Weighted clusters for the transverse-field Ising antiferromagnet on the J₁–J₂ simple cubic lattice, J = (1, 0.5), h = 3

Spins 1/2 with Pauli matrices X, Y, Z sit on the infinite J₁–J₂ simple cubic lattice. Its 3D cell has one site (A), and A(1,0,0) is A shifted by (1,0,0) cells. Each cell's nine bonds form two symmetry classes:
class 1, J₁ = 1: A–A(1,0,0), A–A(0,1,0), A–A(0,0,1) (first neighbours, making a connected net)
class 2, J₂ = 0.5: A–A(1,1,0), A–A(1,−1,0), A–A(1,0,1), A–A(1,0,−1), A–A(0,1,1), A–A(0,1,−1) (second neighbours, making separate nets)
H = Σ J ZᵢZⱼ − h Σ Xᵢ counts each bond once, with h = 3. Bound the ground-state energy per site, e.

Bounds are rounded outwards (lower ones down, upper ones up), and a tiny safety margin can shift even round values. Unless stated otherwise, gaps and percentages come from the printed numbers.

Let z₁, z₂ be the means of ⟨ZZ⟩ over each class and x that of ⟨X⟩ over the sites. Then e = 3z₁ + 3z₂ − 3x. A site's X term anticommutes with its half of its bonds, of norm 6. Their squares add, so e ≥ −√(3² + 6²) ≥ −6.7083.

Any state bounds e from above. These repeat a unit along the given cell vectors, perhaps with commuting or disjoint gates on top, so that interval arithmetic can evaluate them on the infinite lattice.
optimized unit | repeated by | e ≤
two unentangled spins | (1,0,0) (0,1,1) (0,1,−1) | −3.125 + 10⁻⁶
two spins with 18 commuting gates exp(−iθSᶻSᶻ), one a bond, in local axes | (1,0,0) (0,1,1) (0,1,−1) | −3.2214
one 16-site cluster | (2,−2,0) (1,1,2) (1,1,−2) | −3.1734
one 12-site cluster joined by three 4-site gates | (2,0,−2) (1,0,2) (0,2,0) | −3.2022

For Anderson's cluster bound, spread one cell's total couplings, 3 for z₁, 3 for z₂ and −3 for x, over the matching terms in a cluster, to make an operator W. Averaged over its symmetry copies, ⟨W⟩ = e in the ground state, so e ≥ λ for its lowest eigenvalue λ. The weights can be tuned, and other terms added with weights that cancel over equivalent places, since neither changes that average. These are six of 50 clusters tried with tuned weights, each the best trade-off of bound and simplicity in its size range, except V, picked as a weaker contrast:
I, a triangle with two of its 32 neighbours: A, A(1,0,0), A(0,0,−1), A(0,1,0), A(0,−1,0)
II, a tetrahedron with three of its 37 neighbours: A, A(1,0,0), A(0,−1,0), A(0,0,−1), A(1,−1,0), A(1,0,−1), A(0,−1,−1)
III, a tetrahedron with five of its 37 neighbours: A, A(1,0,0), A(0,−1,0), A(0,0,−1), A(0,−1,−1), A(1,−1,−1), A(1,−1,0), A(1,0,−1), A(−1,0,0)
IV, a tetrahedron with seven of its 37 neighbours: A, A(1,0,0), A(0,−1,0), A(0,0,−1), A(1,−1,−1), A(1,−1,0), A(1,0,−1), A(0,−1,−1), A(−1,0,0), A(0,1,0), A(0,0,1)
V, a class-2 square with seven of its 43 neighbours: A, A(1,1,0), A(2,0,0), A(1,−1,0), A(1,0,0), A(1,0,1), A(1,0,−1), A(0,1,0), A(0,−1,0), A(2,1,0), A(2,−1,0)
VI, a class-2 bond with twelve of its 28 neighbours: A, A(1,1,0), A(1,0,0), A(0,1,0), A(−1,−1,0), A(2,2,0), A(0,0,1), A(0,0,−1), A(1,1,1), A(1,1,−1), A(1,0,1), A(1,0,−1), A(0,1,1), A(0,1,−1)

The table has certified lower bounds on e, with the number of free weights in brackets. The gap is from a row's best bound to the best trial state's energy, relative to that energy's magnitude, 3.2214.
cluster | sites | bonds by class | equal weights | tuned weights | added pair terms | added three-site terms | gap | seconds
I | 5 | 4+5 | −3.8211 | −3.7553 (4) | −3.6314 (8) | −3.6246 (17) | 13% | 0.1
II | 7 | 9+9 | −3.6368 | −3.5890 (5) | −3.5461 (11) | −3.5420 (50) | 10% | 0.5
III | 9 | 13+14 | −3.5572 | −3.5108 (21) | −3.4411 (60) | not run | 6.8% | 5
IV | 11 | 15+21 | −3.5244 | −3.4617 (12) | −3.4232 (34) | −3.4166 (193)* | 6.1% | 48
V | 11 | 14+16 | −3.8140 | −3.5217 (7) | −3.4023 (21) | −3.3941 (93) | 5.4% | 12
VI | 14 | 20+24 | −3.5516 | −3.4405 (13) | −3.3929 (49) | not run | 5.3% | 36
A * marks a search that stopped early. On VI, tuned weights close 34% of the gap from −3.5516 and added pair terms 14%.

Number the sites of IV from 1 to 11. Each row's terms share its weight evenly.
for | terms | equal weight | mean in a ground state of that W | tuned weight
z₁ | 1–2, 1–3, 1–4 | 0.6 | −0.100 | 1.24
z₁ | 1–9, 1–10, 1–11 | 0.6 | −0.160 | 0.59
z₁ | 2–6, 2–7, 3–6, 3–8, 4–7, 4–8 | 1.2 | −0.190 | 1.01
z₁ | 5–6, 5–7, 5–8 | 0.6 | −0.182 | 0.16
z₂ | 1–6, 1–7, 1–8 | 3/7 | −0.146 | 0.7
z₂ | 2–3, 2–4, 3–4 | 3/7 | −0.146 | 0.77
z₂ | 2–5, 3–5, 4–5 | 3/7 | −0.087 | 0.42
z₂ | 2–10, 2–11, 3–9, 3–11, 4–9, 4–10 | 6/7 | −0.159 | 0.7
z₂ | 6–7, 6–8, 7–8 | 3/7 | −0.100 | 0.31
z₂ | 9–10, 9–11, 10–11 | 3/7 | −0.131 | 0.1
x | 1 | −3/11 | 0.854 | −0.95
x | 2, 3, 4 | −9/11 | 0.853 | −1.49
x | 5 | −3/11 | 0.892 | 0
x | 6, 7, 8 | −9/11 | 0.875 | −0.5
x | 9, 10, 11 | −9/11 | 0.908 | −0.06
Equal weights let z₁ be −0.190 on 2–6 but −0.100 on the equivalent 1–2. Tuning gives these two terms the weights 0.17 and 0.41, and both means become −0.142 in a mixture of the tuned W's lowest states. With these rounded weights, interval Cholesky factorization proves W ≥ −3.4618, so e ≥ −3.4618. The table's −3.4617 comes from a separate certificate, with the weights tuned to seven decimals.

That optimum still tells apart operators that the lattice makes equivalent. Added terms equalize the sets (a) and (b) in turn, each the best of up to four tried, using eight of the 22 further free weights.
set | added terms | mean just before its turn | weight
(a) | Y₁Y₂, Y₁Y₃, Y₁Y₄ | 0.180 | 0.988
(a) | Y₁Y₁₀, Y₁Y₁₁, Y₁Y₉ | 0.134 | −0.26
(a) | Y₃Y₆, Y₄Y₇, Y₂Y₆, Y₂Y₇, Y₃Y₈, Y₄Y₈ | 0.137 | −0.622
(a) | Y₅Y₆, Y₅Y₇, Y₅Y₈ | 0.139 | −0.106
(b) | Y₁Y₆, Y₁Y₇, Y₁Y₈ | 0.106 | −0.11
(b) | Y₂Y₃, Y₃Y₄, Y₂Y₄ | 0.134 | 0.166
(b) | Y₃Y₅, Y₄Y₅, Y₂Y₅ | 0.139 | 0.158
(b) | Y₃Y₁₁, Y₄Y₁₀, Y₃Y₉, Y₄Y₉, Y₂Y₁₀, Y₂Y₁₁ | 0.078 | −0.338
(b) | Y₆Y₇, Y₆Y₈, Y₇Y₈ | 0.180 | 0.11
(b) | Y₉Y₁₀, Y₉Y₁₁, Y₁₀Y₁₁ | 0.166 | 0.014
The 15 earlier weights are now 2.452, 0.338, 0.322, −0.112, 0.575, 1.378, 0.289, 0.544, 0.205, 0.009, −1.143, −1.719, −0.034, −0.11, 0.006. With this rounding, W ≥ −3.4260, so e ≥ −3.4260, a gain of 0.0358. With unrounded weights, the two steps bring 53% and 47% of the gain. The table's −3.4232 comes from a separate certificate, with all 34 free weights tuned to seven decimals.

The best lower bound is the table's entry for VI with added pair terms, whose certificate isn't printed. So −3.3929 ≤ e ≤ −3.2214, which is 0.0964 to 0.2679 below the unentangled state's −3.125.
uncertified mean | optimum of cluster VI | best trial state | difference × coefficient in e
z₁ | −0.1388 | −0.1152 | 0.0708
z₂ | −0.1095 | −0.0752 | 0.1029
x | 0.8826 | 0.8834 | −0.0024
The last column adds up to 0.1713, which differs from cluster VI's gap of 0.1715 owing to rounding.

Retuning cluster IV, without added terms, at other values of h gives these bounds, beside its uncertified means:
h | e ≥ | z₁ | z₂ | x
0 | −2.0001 | −0.33 | −0.33 | 0.00
1 | −2.1325 | −0.31 | −0.31 | 0.29
2 | −2.6444 | −0.20 | −0.20 | 0.72
4 | −4.3684 | −0.11 | −0.11 | 0.93
5 | −5.3097 | −0.09 | −0.10 | 0.95
7 | −7.2374 | −0.07 | −0.08 | 0.97
Used as a trial state at another h, the original ground state has energy e + (−x)(h − 3), which can't be below that row's bound. Since e ≤ −3.2214, h = 2 gives x ≥ (−2.6444 + 3.2214)/1 ≥ 0.577.